Temple and Schur bounds for Fe₅ as an edge-capped cubane

All 5 sites are Fe³⁺ (s = 5/2). H = Σ J Sᵢ·Sⱼ over 8 bonds (model values, cm⁻¹):
J = 45 on 1–3
J = 40 on 1–2, 1–4, 1–5, 2–4, 2–5, 3–4
J = 35 on 2–3
Bound E(S), the lowest energy of total spin S, and find the ground state's spin.

Bounds are rounded outwards (lower ones down, upper ones up), and the squared elements w and the terms of Schur's sum are rounded up. Errors and differences come from the printed numbers.

With S(…) summing spins, H is H₀ = 40 S₃·S₄ + 40 S₁·S(3,4,5) + 40 S(1,3,4,5)·S₂ plus V = 5 S₁·S₃ − 5 S₂·S₃. If S(3,4), S(3,4,5) and S(1,3,4,5) have spins a, b and c, H₀ has Kambe's levels ε = 20 a(a+1) − 20 b(b+1) + 20 S(S+1) − 700. Piece by piece,
  5 S₁·S₃ ≥ −5×(5/2)×(5/2 + 1) = −43.75
  −5 S₂·S₃ ≥ −5×(5/2)×(5/2) = −31.25
So V ≥ −43.75 − 31.25 = −75.

By Weyl, a sector's nth level is at least its nth ε − 75; ρ is this bound for n = 2. Its first Kambe state has ⟨H⟩ = η ≥ E, where each bond of V adds J × projection factors × the dot product of the groups it joins. V's squared elements w to other states follow from 6j symbols, and only nonzero ones are listed. Temple gives E ≥ η − Σw/(ρ − η) if η < ρ. The Schur complement gives E ≥ L if L < ρ and Σ w/(ε − 75 − L) ≤ η − L.

S = 3/2, 84 multiplets: (a, b, c) = (4, 13/2, 4) at ε = −1200, (3, 11/2, 3) at −1100, (3, 11/2, 4) at −1100, (2, 9/2, 2) at −1000, …
  η = −1200 + 5×(4/13)×(−75/4) − 5×(6/13)×(−25/2) = −1200, and ρ = −1175.
  To (3, 11/2, 3) at −1100: w = 5²×175/72 < 60.764
  To (3, 11/2, 4) at −1100: w = (8×5 + 5×5)²×175/2808 < 263.32
  To (4, 11/2, 3) at −940: w = 5²×175/416 < 10.517
  To (4, 11/2, 4) at −940: w = (8×5 + 5×5)²×175/16224 < 45.573
  To (5, 11/2, 3) at −740: w = 5²×25/7488 < 0.083467
  To (5, 11/2, 4) at −740: w = (8×5 + 5×5)²×25/292032 < 0.36169
  Temple: E ≥ −1200 − 380.619157/25 ≥ −1215.23.
  Schur: L = −1209.65 works, as 60.764/34.65 + 263.32/34.65 + 10.517/194.65 + 45.573/194.65 + 0.083467/394.65 + 0.36169/394.65 ≤ 1.7537 + 7.5995 + 0.0541 + 0.2342 + 0.0003 + 0.001 = 9.6428 ≤ 9.65.

S = 5/2, 111 multiplets: (a, b, c) = (5, 15/2, 5) at ε = −1200, (4, 13/2, 4) at −1100, (4, 13/2, 5) at −1100, (3, 11/2, 3) at −1000, …
  η = −1200 + 5×(1/3)×(−85/4) − 5×(17/36)×(−15) = −1200, and ρ = −1175.
  To (4, 13/2, 4) at −1100: w = 5²×25/14 < 44.65
  To (4, 13/2, 5) at −1100: w = (2×5 + 5)²×25/42 < 134
  To (5, 13/2, 4) at −900: w = 5²×25/42 < 14.89
  To (5, 13/2, 5) at −900: w = (2×5 + 5)²×25/126 < 44.65
  Temple: E ≥ −1200 − 238.19/25 ≥ −1209.53.
  Schur: L = −1206.02 works, as 44.65/31.02 + 134/31.02 + 14.89/231.02 + 44.65/231.02 ≤ 1.44 + 4.32 + 0.065 + 0.194 = 6.019 ≤ 6.02.

S = 1/2, 45 multiplets: (a, b, c) = (3, 11/2, 3) at ε = −1160, (2, 9/2, 2) at −1060, (2, 9/2, 3) at −1060, (4, 11/2, 3) at −1000, …
  η = −1160 + 5×(3/11)×(−65/4) − 5×(39/88)×(−10) = −1160, and ρ = −1135.
  To (2, 9/2, 2) at −1060: w = 5²×81/56 < 36.17
  To (2, 9/2, 3) at −1060: w = (6×5 + 5×5)²×81/616 < 397.8
  To (3, 9/2, 2) at −940: w = 5²×15/88 < 4.262
  To (3, 9/2, 3) at −940: w = (6×5 + 5×5)²×15/968 = 46.875
  To (4, 9/2, 2) at −780: w = 5²×25/4158 < 0.1504
  To (4, 9/2, 3) at −780: w = (6×5 + 5×5)²×25/45738 < 1.654
  Temple: E ≥ −1160 − 486.9114/25 ≥ −1179.48.
  Schur: L = −1172.05 works, as 36.17/37.05 + 397.8/37.05 + 4.262/157.05 + 46.875/157.05 + 0.1504/317.05 + 1.654/317.05 ≤ 0.977 + 10.737 + 0.028 + 0.299 + 0.001 + 0.006 = 12.048 ≤ 12.05.

Diagonalization certifies −1203.4912 ≤ E(3/2) ≤ −1203.4911. Errors from that upper end, relative to η − E ≈ −1200 + 1203.4911 = 3.4911, with Schur and Ritz keeping the lowest Kambe states exactly:
  Weyl: ≥ −1275 (2048%)
  Temple: ≥ −1215.23 (336%)
  1 state: ≥ −1209.65 (176%), ≤ −1200 (100%)
  3 states: ≥ −1203.64 (4.3%), ≤ −1203.14 (10%)
  7 states: ≥ −1203.570 (2.3%), ≤ −1203.26 (6.6%)
  9 states: ≥ −1203.4970 (0.17%), ≤ −1203.470 (0.60%)
  16 states: ≥ −1203.4915 (0.011%), ≤ −1203.4896 (0.043%)
Second-order perturbation theory, −1200 − 60.764/100 − 263.32/100 − 10.517/260 − 45.573/260 − 0.083467/460 − 0.36169/460 ≈ −1203.458, is too high by 0.95% of η − E.

For other spins Weyl gives E(7/2) ≥ −1135 from (5, 15/2, 5), E(9/2) ≥ −955 from (5, 15/2, 5), E(11/2) ≥ −735 from (5, 15/2, 5), and no less for the rest. That leaves S = 3/2 and 5/2 open. With every sector diagonalized, E(3/2) ≤ −1203.4911 and any other spin has E ≥ −1202.017, so 3/2 is lowest, by at least 1.4741 cm⁻¹.